A spin glass with local fields on the square lattice, repeating every 30 sites

The infinite square lattice consists of the integer points (x, y), with metric R² = x² + y². Spins σ = ±1 have H = −Σ J σσ′ − Σ η σ, with bonds on the pairs at R² = 1. The couplings have periods (6,0) and (0,5). Counting x from 0 along each row, the rows y = 0 to 4 of a cell are abcdef, ghijkl, mnopqr, stuvwx, yzABCD. Two letters name a bond, which may cross into the next cell. Unless listed, J = 1 and η = 0.

Sample 1: J = −1 on bc, kq, ms, ou, sx, tz, vw; η = −1 on x; η = −2 on a, i; η = 2 on b, l, u.
Sample 2: J = −1 on ab, bc, bh, bz, cd, gh, hn, io, qr, tz, wx, xD, zA, AB; η = −1 on j, r; η = 1 on a, u, v, B; η = −2 on h, x, y, A; η = 2 on b, l, C.
Sample 3: J = −1 on bc, cd, ci, dj, fl, kq, op, ou, vw; η = −1 on d, m, A, D; η = 1 on j, t, z; η = −2 on h, i, C; η = 2 on g, y.
Sample 4: J = −1 on ab, ag, dB, ek, fD, gm, io, mn, no, nt, op, ou, pq, sx, uA, yD, AB; η = −1 on p; η = 1 on d, e, l, m, r, v, C; η = −2 on k, B; η = 2 on b, o, q, u, y, z.

Bound each sample's ground-state energy per cell, E₀, over all configurations of the infinite lattice.

Per cell, E = −S + 2W, where S is the sum of the strengths |J| and |η|, and W is that sum over the broken (positive) terms. A loop with a negative product of J, or a path [a…b] with a negative product of J and its two end fields, must break one of these terms. If such loops and paths are weighted so that those through each term add to at most its strength, their total weight is at most W. Those tried here repeat no letter, paths have at most 6 terms, and loops must close in the infinite lattice.

Sample 1 has S = 71. Its shortest candidate has 3 terms ([ab]), and the best weights give W ≥ 1. Breaking ab in every cell would pay for it, but gives bcih no break. Allowing up to 4, 5 terms (17, 27 candidates) gives 10, 11.
The certificate puts weight 1 on [ab], jkqp, mnts, opvu, sxDy, vwCB, [afl], [lrx]; 1/2 on bcih, bcAz, tuAz, [bhi], [bztu], [icAu]. So E₀ ≥ −71 + 2·11 = −49.
Setting σ = +1 only on b, s, t, u, v breaks ab, bh, bz, kq, nt, pv, sy, uA, vB, l (a single letter is a field), so W = 11 and E₀ = −49. The shortest loops and paths proved 9.1% of W.

Sample 2 has S = 80. Its shortest candidates have 3 terms ([ab], [ay], [lr], [uA]), and the best weights give W ≥ 3. Breaking lr, uA, a in every cell would pay for these, but gives abhg no break. Allowing up to 4, 5, 6 terms (23, 67, 235 candidates) gives 9, 10, 11.
The certificate puts weight 1 on [ay], [lr], [uA], abhg, bcAz, ijpo, stzy, [jdB], [yDC], glkqrm, [hnmsx]. So E₀ ≥ −80 + 2·11 = −58.
Setting σ = −1 only on c, h, i, r, s, x, y, z, A breaks ab, ay, ij, lr, mr, ms, st, uA, yD, zA, j, so W = 11 and E₀ = −58. The shortest loops and paths proved 27% of W.

Sample 3 has S = 77. Its shortest candidates have 3 terms ([gh], [gm], [ij], [yD], [zA]), and the best weights give W ≥ 5. Breaking gh, gm, ij, yD, zA in every cell would pay for these, but gives aflg no break. Allowing up to 4, 5, 6 terms (32, 69, 233 candidates) gives 12, 13, 14.
The certificate puts weight 1 on [ij], [yD], aflg, bcAz, dekj, klrq, vwCB, [msy], [gmnh], [iouA], nopvut, [dcihg], [hbayz], [tsxDC]. So E₀ ≥ −77 + 2·14 = −49.
Setting σ = +1 only on c, o breaks cA, dj, fl, io, kq, no, vw, g, j, t, y, z, so W = 14 and E₀ = −49. The shortest loops and paths proved 36% of W. A ground state can break terms with spare strength only at zero density, and here these are dB, ef, eC, fD, jp, mr, pq, qw, rx, tz, wx, AB, C.

Sample 4 has S = 84. Its shortest candidates have 3 terms ([BC], [kl], [kq], [ou], [pv], [vB]), and the best weights give W ≥ 5. Breaking kl, kq, ou, BC, v in every cell would pay for these, but gives abzy no break. Allowing up to 4, 5, 6 terms (39, 115, 360 candidates) gives 12, 14, 15.
The certificate puts weight 1 on [kq], [kl], [ou], [pv], [BC], abzy, aflg, dekj, efDC, mrxs, tuAz, [uvB], [bhnm], [bcio], [qwxDy]. So E₀ ≥ −84 + 2·15 = −54.
Setting σ = −1 only on g, h, i, j, k, n, p, v, w, x, B, C, D breaks ab, bh, ci, dj, eC, gl, kl, kq, ou, qw, rx, uv, uA, v, C, so W = 15 and E₀ = −54. The shortest loops and paths proved 33% of W. Strength is spare on cd, cA, dB, gh, gm, hi, ij, jp, lr, no, nt, op, pq, qr, st, sy, vw, wC, AB, d, e, r, y, z.

All this took 0.3 s, with the cell's loops and paths already listed.